Contact forces on a line: energy bounds for AABBC with masses 1 : 3 : 1

Particles on a continuous line, at zero total momentum, have H = Σpᵢ²/2mᵢ − Σgᵢⱼ δ(xᵢ − xⱼ), with ħ = 1, masses m_A = 1, m_B = 3 and m_C = 1, and couplings g_AA = 1, g_AB = 2, g_AC = 3, g_BB = 1 and g_BC = 0. Like particles are bosons. Bound the bottom E of the spectrum of AABBC, and test its stability.

Bounds given as decimals are rounded outwards (lower ones down, upper ones up), and decimal values of ε down. Percentages come from the printed numbers.

Pairs. If the kinetic energy is shared out as Σaᵢⱼpᵢⱼ², with pᵢⱼ conjugate to xᵢ − xⱼ, each attractive pair contributes at least −g²/4a. With μ the reduced mass, the naive a = 1/(8μ) drops the pairs' overall motion, and Hall and Post's a = (mᵢ + mⱼ)/(2μΣm) does not. Their optimized version also mixes spectators' momenta into each pᵢⱼ (particles are numbered alphabetically). Percentages are gaps to the best upper bound, relative to its size.
The attractive pairs AA, AB, AC and BB get a = (1/4, 1/6, 1/4, 1/12) and E ≥ −1 + 4 × (−6) + 2 × (−9) − 3 = −46 (144%), or a = (2/9, 8/27, 2/9, 2/9) and E ≥ −9/8 + 4 × (−27/8) + 2 × (−81/8) − 9/8 = −36 (91%). With p₁₂ = (p₁ − p₂)/2, p₁₃ = (p₁ − p₃)/2 − (17/112)p₂ − (41/336)p₄ − (1/48)p₅, p₁₅ = (p₁ − p₅)/2 + (19/476)p₂ + (9/68)(p₃ + p₄) and p₃₄ = (p₃ − p₄)/2, the shares can be a = (0.18879, 0.33034, 0.59015, 0.14454), rounded down, and E ≥ −22.79 (21%).

Orderings. Cut space into the orderings of the particles, and split each contact's g into shares y and y′ for the two orderings that meet there. In one ordering, give the particles numbers u that step up by y from left to right. Completing the squares |∂ᵢΨ + 2mᵢuᵢΨ|², with Σmu shifted to 0, absorbs those shares and leaves the energy ε = −2[Σmu² − (Σmu)²/Σm], so E ≥ min ε. One choice is y = g/2. Another is Barta's, 2mᵢuᵢ = −∂ᵢ ln ψ for ψ = exp(−Σκᵢⱼ|xᵢ − xⱼ|) with κ = μg, and then ε is ψ's local energy. Mirror images are counted together.
Here κ = 1/2 (AA), 3/2 (AB), 3/2 (AC), 3/2 (BB) and 0 (BC).
ordering | ε for y = g/2 | 2mu from ψ | its ε
AABBC | −76/9 | −5, −4, 3/2, 9/2, 3 | −115/4
AABCB | −46/9 | −5, −4, 3/2, 3, 9/2 | −115/4
AACBB | −118/9 | −5, −4, 3, 3/2, 9/2 | −115/4
ABABC | −196/9 | −5, −3/2, −1, 9/2, 3 | −85/4
ABACB | −286/9 | −5, −3/2, −1, 3, 9/2 | −85/4
ABBAC | −184/9 | −5, −3/2, 3/2, 2, 3 | −79/4
ABBCA | −10 | −5, −3/2, 3/2, 0, 5 | −103/4
ABCAB | −268/9 | −5, −3/2, 0, 2, 9/2 | −73/4
ABCBA | −4 | −5, −3/2, 0, 3/2, 5 | −103/4
ACABB | −40 | −5, 0, −1, 3/2, 9/2 | −67/4
ACBAB | −214/9 | −5, 0, −3/2, 2, 9/2 | −73/4
BAABC | −196/9 | −9/2, −2, −1, 9/2, 3 | −55/4
BAACB | −286/9 | −9/2, −2, −1, 3, 9/2 | −55/4
BABAC | −340/9 | −9/2, −2, 3/2, 2, 3 | −49/4
BACAB | −84 | −9/2, −2, 0, 2, 9/2 | −43/4
BBAAC | −202/9 | −9/2, −3/2, 1, 2, 3 | −43/4
Halving is limited by BACAB, where u = (0, 1, 5/2, 4, 5) and E ≥ −2[393/4 − (45/2)²/9] = −84 (345%). Barta's choice is limited by AABBC, and gives E ≥ −115/4 (52%).

Best shares. Maximizing min ε, with y + y′ ≥ g at each contact, is a convex problem, whose solution is rounded here. The last column compares its multipliers with the orderings' probabilities in the best one-term trial state, each rounded so that they add up to 1.
ordering | y | ε | probability
AABBC | 0.5, 1.75, 0.5, 0.5 | −19.25 | 0.082 / 0.063
AABCB | 0.5, 1.79, 0.95, −0.5 | −19.22 | 0.050 / 0.041
AACBB | 0.5, 2.71, −0.95, 0.5 | −19.17 | 0.060 / 0.049
ABABC | 1.67, 0.25, 1.05, 0.67 | −19.21 | 0.082 / 0.073
ABACB | 1.72, 0.21, 1.73, −0.67 | −19.22 | 0.051 / 0.049
ABBAC | 1.74, 0.5, 0.95, 0.8 | −19.23 | 0.110 / 0.104
ABBCA | 1.84, 0.5, −0.25, 2.2 | −19.17 | 0.093 / 0.079
ABCAB | 1.87, 0.03, 1.27, 0.1 | −19.16 | 0.050 / 0.054
ABCBA | 1.9, 0.25, 0.25, 1.9 | −19.24 | 0.035 / 0.031
ACABB | 1.77, 0.29, 0.8, 0.5 | −19.17 | 0.068 / 0.073
ACBAB | 2, −0.03, 1.2, 0.16 | −19.27 | 0.066 / 0.069
BAABC | 0.33, 0.5, 1.17, 0.8 | −19.24 | 0.054 / 0.064
BAACB | 0.28, 0.5, 2.01, −0.8 | −19.28 | 0.034 / 0.042
BABAC | 0.26, 1.04, 0.83, 1 | −19.23 | 0.074 / 0.090
BACAB | 0.13, 0.99, 0.99, 0.13 | −18.98 | 0.017 / 0.023
BBAAC | 0.5, 0.96, 0.5, 1.23 | −19.19 | 0.074 / 0.096
So E ≥ −19.28, and with six decimals in y, E ≥ −19.21 (1.8%, 0.1 s).

Upper bounds. The state exp(−Σ c × gap between neighbours) is continuous if each rate c depends only on the two groups that the gap separates, and an ordering then has weight Π1/c, as does its mirror image.
Barta's ψ has c = 5 (A|ABBC), 9/2 (B|AABC), 3 (C|AABB), 9 (AA|BBC), 13/2 (AB|ABC), 5 (AC|ABB), 6 (BB|AAC) and 15/2 (BC|AAB), and the weighted mean of its ε gives E ≤ −18.17. Rates (4.6, 5.3, 3.5, 8.2, 7, 5.5, 6.6, 7.8) give −18.71, and a sum of six such terms gives −18.87 (7.8 s).

Result. The same method bounds the fragments, whose energies are the break-up thresholds. For the whole cluster, −19.21 ≤ E ≤ −18.87. The thresholds obey E(AABB) ≥ −11.33, E(AABC) ≥ −10.88, E(ABBC) ≥ −8.11 and E(ABB) + E(AC) ≥ −7.38, and the rest are no lower than the last, so AABBC is stable by at least 7.5.